Moment hierarchy for the spin-5/2 Heisenberg model on a bond-depleted simple cubic lattice, J = (1, 1, 0.4, 0.5)

Spins 5/2 sit on an infinite simple cubic lattice with 2/9 of its bonds removed. Its 3D cell has six sites (A1, A2, B1 to B4), and B4(0,0,−1) is B4 shifted by (0,0,−1) cells. Each cell's 14 bonds form four symmetry classes:
class 1, J₁ = 1: A1–B2, A1–B4(0,0,−1), A2–B1, A2–B3 (making three-site paths)
class 2, J₂ = 1: A1–B2(1,0,0), A1–B4(1,0,−1), A2–B1(−1,0,0), A2–B3(−1,0,0) (making three-site paths)
class 3, J₃ = 0.4: B1–B2(0,−1,0), B3–B4(0,1,0) (making dimers)
class 4, J₄ = 0.5: A1–B1, A1–B3(0,0,−1), A2–B2, A2–B4 (making three-site paths)
H = Σ J Sᵢ·Sⱼ counts each bond once, with ħ = 1. Bound the ground-state energy per site, e.

Bounds and proved ranges are rounded outwards (lower ends down, upper ends up), and a tiny safety margin can shift even round values. Gaps and percentages come from the printed numbers.

Let c₁, c₂, c₃, c₄ be the means of ⟨S·S⟩ over each class. Then e = (2/3)c₁ + (2/3)c₂ + (2/15)c₃ + (1/3)c₄. Squares give a first bound. Their four-spin terms cancel by S×S = iS, and an unbonded pair is given its extreme S·S.
Let S be A1's spin, and L₁ the sum over B2, B4(0,0,−1), L₂ the sum over B2(1,0,0), B4(1,0,−1) and L₄ the sum over B1, B3(0,0,−1). For U = −13.3 S − 2.5 L₁ − 2.5 L₂ − 1.2 L₄ + iS×(L₁ + L₂ + 0.5 L₄) and V = 33.2 + S·(L₁ + L₂ + 0.5 L₄),
  0 ≤ U†·U + V² = 2650.0275 + 153.5 S·L₁ + 153.5 S·L₂ + 76.97 S·L₄ + 15L₁² + 30L₁·L₂ + 14.75 L₁·L₄ + 15L₂² + 14.75 L₂·L₄ + 3.6275 L₄².
On average S·L₁ = 2c₁, S·L₂ = 2c₂, S·L₄ = 2c₄, L₁² ≤ 30, L₁·L₂ ≤ 25, L₁·L₄ ≤ 25, L₂² ≤ 30, L₂·L₄ ≤ 25 and L₄² ≤ 30, so 307c₁ + 307c₂ + 153.94 c₄ ≥ −5146.3525.
Let S be B1's spin, and L₁ the spin of A2, L₂ the spin of A2(1,0,0), L₃ the spin of B2(0,−1,0) and L₄ the spin of A1. For U = −7.8 S − 1.8 L₁ − 1.8 L₂ − 2.5 L₃ − L₄ + iS×(0.7 L₁ + 0.7 L₂ + L₃ + 0.4 L₄) and V = 19.4 + S·(0.7 L₁ + 0.7 L₂ + L₃ + 0.4 L₄),
  0 ≤ U†·U + V² = 908.71 + 63.15 S·L₁ + 63.15 S·L₂ + 87.4 S·L₃ + 36.4 S·L₄ + 7.5275 L₁² + 15.055 L₁·L₂ + 21.25 L₁·L₃ + 8.5 L₁·L₄ + 7.5275 L₂² + 21.25 L₂·L₃ + 8.5 L₂·L₄ + 15L₃² + 12L₃·L₄ + 2.4 L₄².
On average S·L₁ = c₁, S·L₂ = c₂, S·L₃ = c₃, S·L₄ = c₄, L₁² = 8.75, L₁·L₂ ≤ 6.25, L₁·L₃ ≤ 6.25, L₁·L₄ ≤ 6.25, L₂² = 8.75, L₂·L₃ ≤ 6.25, L₂·L₄ ≤ 6.25, L₃² = 8.75, L₃·L₄ ≤ 6.25 and L₄² = 8.75, so 63.15 c₁ + 63.15 c₂ + 87.4 c₃ + 36.4 c₄ ≥ −1733.66.
Multiplying by 0.001805 and 0.001526 and adding gives e ≥ −11.93474 + R, with the remainder R = 0.01617 c₁ + 0.01617 c₂ − 0.00004 c₃ − 0.00008 c₄ (rounded away from zero). Since c₁ ≥ −35/4, c₂ ≥ −35/4, c₃ ≤ 25/4 and c₄ ≤ 25/4, R ≥ −0.28373. So e ≥ −12.2185.

Any state bounds e from above. These repeat a unit along the given cell vectors, perhaps with commuting or disjoint gates on top, so that interval arithmetic can evaluate them on the infinite lattice.
optimized unit | repeated by | e ≤
twelve unentangled spins | (1,0,0) (0,2,0) (0,0,1) | −11.25 + 10⁻⁶
twelve spins with 28 commuting gates exp(−iθSᶻSᶻ), one a bond, in local axes | (1,0,0) (0,2,0) (0,0,1) | −11.7598
four 6-site clusters | (2,0,0) (0,2,0) (0,0,1) | −11.6050
four 6-site clusters joined by ten 2-site gates | (2,0,0) (1,0,1) (0,2,0) | −11.7427

The matrix ⟨P†Q⟩ over any list of operators is positive semidefinite in every state. A ground state averaged over symmetries keeps its energy, so entries can be equated under translations and 4 point operations, and many vanish or coincide by spin symmetries and time reversal. Optimizing over the remaining entries, or moments, is a semidefinite program, whose dual certificate is verified in interval arithmetic. Lists are centred on A1 and B1, with 1 included, and reach is the sum of an operator's sites' distances from the centre, in bonds. For example, with A1, B2, B2(1,0,0) as sites 0 to 2, the matrix's real part, summed over components, includes
P \ Q | S₀ | S₁ | S₂ | iS₀×S₁ | iS₀×S₂
S₀ | 35/4 | c₁ | c₂ | −c₁ | −c₂
S₁ | c₁ | 35/4 | ⟨S₁·S₂⟩ | c₁ | 0
S₂ | c₂ | ⟨S₁·S₂⟩ | 35/4 | 0 | c₂
iS₀×S₁ | −c₁ | c₁ | 0 | 1225/16 − c₁ − ⟨(S₀·S₁)²⟩ | (35/4)⟨S₁·S₂⟩ − Re⟨(S₀·S₁)(S₀·S₂)⟩
iS₀×S₂ | −c₂ | 0 | c₂ | (35/4)⟨S₁·S₂⟩ − Re⟨(S₀·S₁)(S₀·S₂)⟩ | 1225/16 − c₂ − ⟨(S₀·S₂)²⟩

rung | operators added (how many at each centre) | moments | e ≥ | relative gap to −11.7598 | uncertified c₁, c₂, c₃, c₄ | seconds
1 | Sᵢ to reach 1 (7+5) | 18 | −15.7501 | 34% | −8.75, −8.75, −8.75, −8.75 | <0.1
2 | Sᵢ to reach 2 (19+20) | 95 | −15.7501 | 34% | −8.75, −8.75, −8.75, −8.75 | <0.1
3 | Sᵢ·Sⱼ on bonds to reach 1 (6+4) | 114 | −15.7501 | 34% | −8.75, −8.75, −8.75, −8.75 | <0.1
4 | Sᵢ×Sⱼ on bonds to reach 1 (6+4) | 114 | −12.1926 | 3.7% | −6.85, −6.85, −6.71, −6.49 | <0.1
5 | rank-2 SᵢSⱼ on bonds to reach 1 (6+4) | 114 | −12.1926 | 3.7% | −6.85, −6.85, −6.71, −6.49 | <0.1
6 | products of spins two steps apart to reach 2 (81+63) | 843 | −11.9703 | 1.8% | −6.74, −6.74, −6.62, −6.31 | 0.4
7 | three-spin products to reach 2 (60+24) | 1038 | −11.9523 | 1.6% | −6.73, −6.73, −6.61, −6.29 | 0.8
8 | Sᵢ to reach 3 (51+49); Sᵢ·Sⱼ on bonds to reach 3 (24+22); Sᵢ×Sⱼ on bonds to reach 3 (24+22); rank-2 SᵢSⱼ on bonds to reach 3 (24+22) | 3160 | −11.9069 | 1.3% | −6.70, −6.70, −6.55, −6.28 | 9
Rank 2 is the symmetric traceless part of the tensor product, and pairs two steps apart get all three products. Three-spin products live on connected triples, as Sᵢ(Sⱼ·Sₖ) and Sᵢ·(Sⱼ×Sₖ). The levels of a six-arm star require 2c₁ + 2c₂ + 2c₄ ≥ −40, but rungs 1, 2, 3, 4 and 5 have −52.50, −52.50, −52.50, −40.38 and −40.38. Rung 6 has −39.58.

Starting from rung 7's −11.9523, each group of operators is either dropped or extended by one shell, and the extensions' gains were used to choose rung 8:
operators | e ≥ if dropped | next reach (how many) | moments | e ≥ if extended
Sᵢ | −12.0666 | 3 (51+49) | 2473 | −11.9136
Sᵢ·Sⱼ on bonds | −11.9630 | 3 (24+22) | 1534 | −11.9503
Sᵢ×Sⱼ on bonds | −12.0193 | 3 (24+22) | 2003 | −11.9155
rank-2 SᵢSⱼ on bonds | −11.9523 | 3 (24+22) | 2445 | −11.9523
products of spins two steps apart | −12.0785 | not run | – | –
three-spin products | −11.9703 | not run | – | –
Dropping products of spins two steps apart costs most, 0.1262 or 66% of that rung's gap. Of the extensions that were run, that of Sᵢ gains most, 0.0387 or 20% of that rung's gap.

Rung 8 raises the −12.2185 worked out above to −11.9069, with a separate certificate that isn't printed. So −11.9069 ≤ e ≤ −11.7598, which is 0.5098 to 0.6569 below the unentangled state's −11.25. Quantum Monte Carlo on 1152 sites at temperature 1/20 gives an uncertified −11.8469 ± 0.0022, 41% of the way from the lower bound to the upper. Minimizing and maximizing a mean under rung 7 and e ≤ −11.7598 bounds it too.
symmetry-averaged mean | rung 8, uncertified | best trial state | proved range
c₁ | −6.705 | −6.613 | −7.146 to −6.084
c₂ | −6.705 | −6.613 | −7.146 to −6.084
c₃ | −6.550 | −6.387 | not run
c₄ | −6.281 | −6.274 | −6.875 to −5.333
S·S on A1–A2 (2 steps) | 5.896 | not run | ≥ 4.518
S·S on A1–A1(1,0,0) (2 steps) | 6.021 | not run | ≥ 5.070
S·S on A1–B3 (3 steps) | −5.952 | not run | −6.999 to −4.137
S·S on A1–A1(0,1,0) (3 steps) | −5.783 | not run | not run
S·S on A1–B2(1,−1,0) (4 steps) | 5.965 | not run | not run

At other values of the spin S, rung 7 and a state with commuting gates, its repeating unit and angles chosen afresh for each row, give these bounds, beside the rung's uncertified means, all divided by S²:
S | e/S² ≥ | e/S² ≤ | relative gap | c₁ | c₂ | c₃ | c₄ | S·S on A1–A2
1/2 | −2.4314 | −2.2475 | 8.2% | −1.42 | −1.42 | −1.50 | −1.00 | 0.79
1 | −2.0999 | −2.0112 | 4.4% | −1.20 | −1.20 | −1.19 | −1.01 | 0.88
3/2 | −1.9938 | −1.9381 | 2.9% | −1.13 | −1.13 | −1.11 | −1.01 | 0.91
2 | −1.9425 | −1.9025 | 2.1% | −1.10 | −1.10 | −1.08 | −1.01 | 0.93
3 | −1.8927 | −1.8677 | 1.3% | −1.06 | −1.06 | −1.05 | −1.01 | 0.95